The best order of 6 unequal inverse-square repellers on a ring

6 classical particles move on a circle of radius 1: 3 of kind A (charge q = 2), 1 of kind B (charge q = 4), 1 of kind C (charge q = 6) and 1 of kind D (charge q = 9). A pair at chord distance r adds qq′/r². Find the order in the ground state, and enclose its energy E₀.

Bounds, including the cost of other orders, are rounded outwards (lower ones down, upper ones up), and the closest rival's energy down and its slack up. Percentages come from the printed bounds.

Clusters first. Each pair is best off diametrically opposite, which gives AA 3 × 1, AB 3 × 2, AC 3 × 3, AD 3 × 4.5, BC 1 × 6, BD 1 × 9, CD 1 × 13.5. So E₀ ≥ 60. The sum of a triple's three such pair energies has the minimum (certified as below) AAA 4.000 (×1), AAB 6.562 (×3), AAC 9.000 (×3), AAD 12.541 (×3), ABC 14.186 (×3), ABD 19.569 (×3), ACD 26.268 (×3), BCD 37.337 (×1). Each pair lies in 4 triples, and dividing the total by 4 gives E₀ ≥ 76.42. The 15 clusters of 4, divided by 6, give 92.38. The 6 clusters of 5, divided by 4, give 108.60.

In a fixed cyclic order a pair's angle θ stays between 0 and 2π, and with r = 2 sin(θ/2) its energy has a second derivative of at least (1/8)qq′. Under shifts δ with Σqδ = 0, the pairs' Taylor terms ½ × (1/8)qq′(δ − δ′)² add up to (25/16)Σqδ², as Σq = 25. So trial angles with net torques G (per radian) bound their whole order by E ≥ E_trial − Σ (4/25)G²/q. Take ABACAD at 0, 53, 105, 164, 224, 292 degrees. For each later particle, a row gives the distance, the pair energy and the torque on that particle, each calculated from the angles.
A₁ | 0.892, 10.0456, 20.148 | 1.587, 1.5888, 1.219 | 1.981, 3.0593, 0.43 | 1.854, 1.1632, −0.47 | 1.118, 14.3909, −21.335
B₂ | 0.877, 10.4075, 21.339 | 1.648, 8.8341, 6.072 | 1.994, 2.0124, 0.158 | 1.741, 11.8809, −6.722
A₃ | 0.985, 12.3721, 21.868 | 1.723, 1.347, 0.793 | 1.996, 4.5168, −0.276
C₄ | 1, 12, 20.785 | 1.798, 16.7114, 8.151
A₅ | 1.118, 14.3909, 21.335
particle | G | slack
A₁ | 0.008 | 5.12×10⁻⁶
B₂ | −0.699 | 0.0195
A₃ | 0.173 | 0.00239
C₄ | −0.566 | 0.00854
A₅ | −0.069 | 0.000381
D₆ | 1.153 | 0.0236
The rows' pair energies sum to 30.2478 + 33.1349 + 18.2359 + 28.7114 + 14.3909. The minimum for ABACAD is therefore in [124.666, 124.721].

trial for ABACAD | lower | upper | gap/E₀
equal spacing | 89 | 128 | 31%
equilibrium rounded to 5° | 120.1 | 125.1 | 4.0%
equilibrium rounded to 1° | 124.666 | 124.721 | 0.044%
equilibrium rounded to 0.1° | 124.71316 | 124.71364 | 0.00038%
Measured from the final upper bound, the cluster bounds leave 52%, 39%, 26% and 13%.

The closest rival, AACBAD, taken at 0, 43.2, 101.8, 172.3, 225.4, 293.1, has the torques 0.09, −0.151, 0.16, −0.007, −0.03, −0.063, so it can't go below its energy less its slack, 124.959 − 0.004 = 124.955. Certifying all 10 orders (up to rotation and reflection) at their equilibria, in interval arithmetic, took 0.01 s.
rank | order | spacings, each to the nearest degree | E, at least
1 | ABACAD | 53, 52, 59, 60, 68, 68 | 124.71359
2 | AACBAD | 43, 59, 70, 53, 68, 67 | 124.958
3 | AABCAD | 43, 52, 70, 60, 68, 67 | 125.146
4 | AACABD | 43, 58, 59, 53, 80, 67 | 125.247
5 | AABDAC | 42, 52, 80, 68, 60, 58 | 125.521
6 | AAACBD | 42, 42, 58, 71, 80, 66 | 126.01
7 | AABACD | 43, 51, 52, 59, 89, 67 | 126.11
8 | AABADC | 42, 51, 52, 67, 89, 58 | 126.20
9 | AAABCD | 42, 41, 51, 70, 89, 66 | 126.80
10 | AAABDC | 42, 41, 51, 79, 89, 58 | 127.17
The first equilibrium's energy is at most 124.71360. So 124.71359 ≤ E₀ ≤ 124.71360, and the ground state is ABACAD. Any inequivalent order costs at least 0.24 more, about 0.19% of E₀.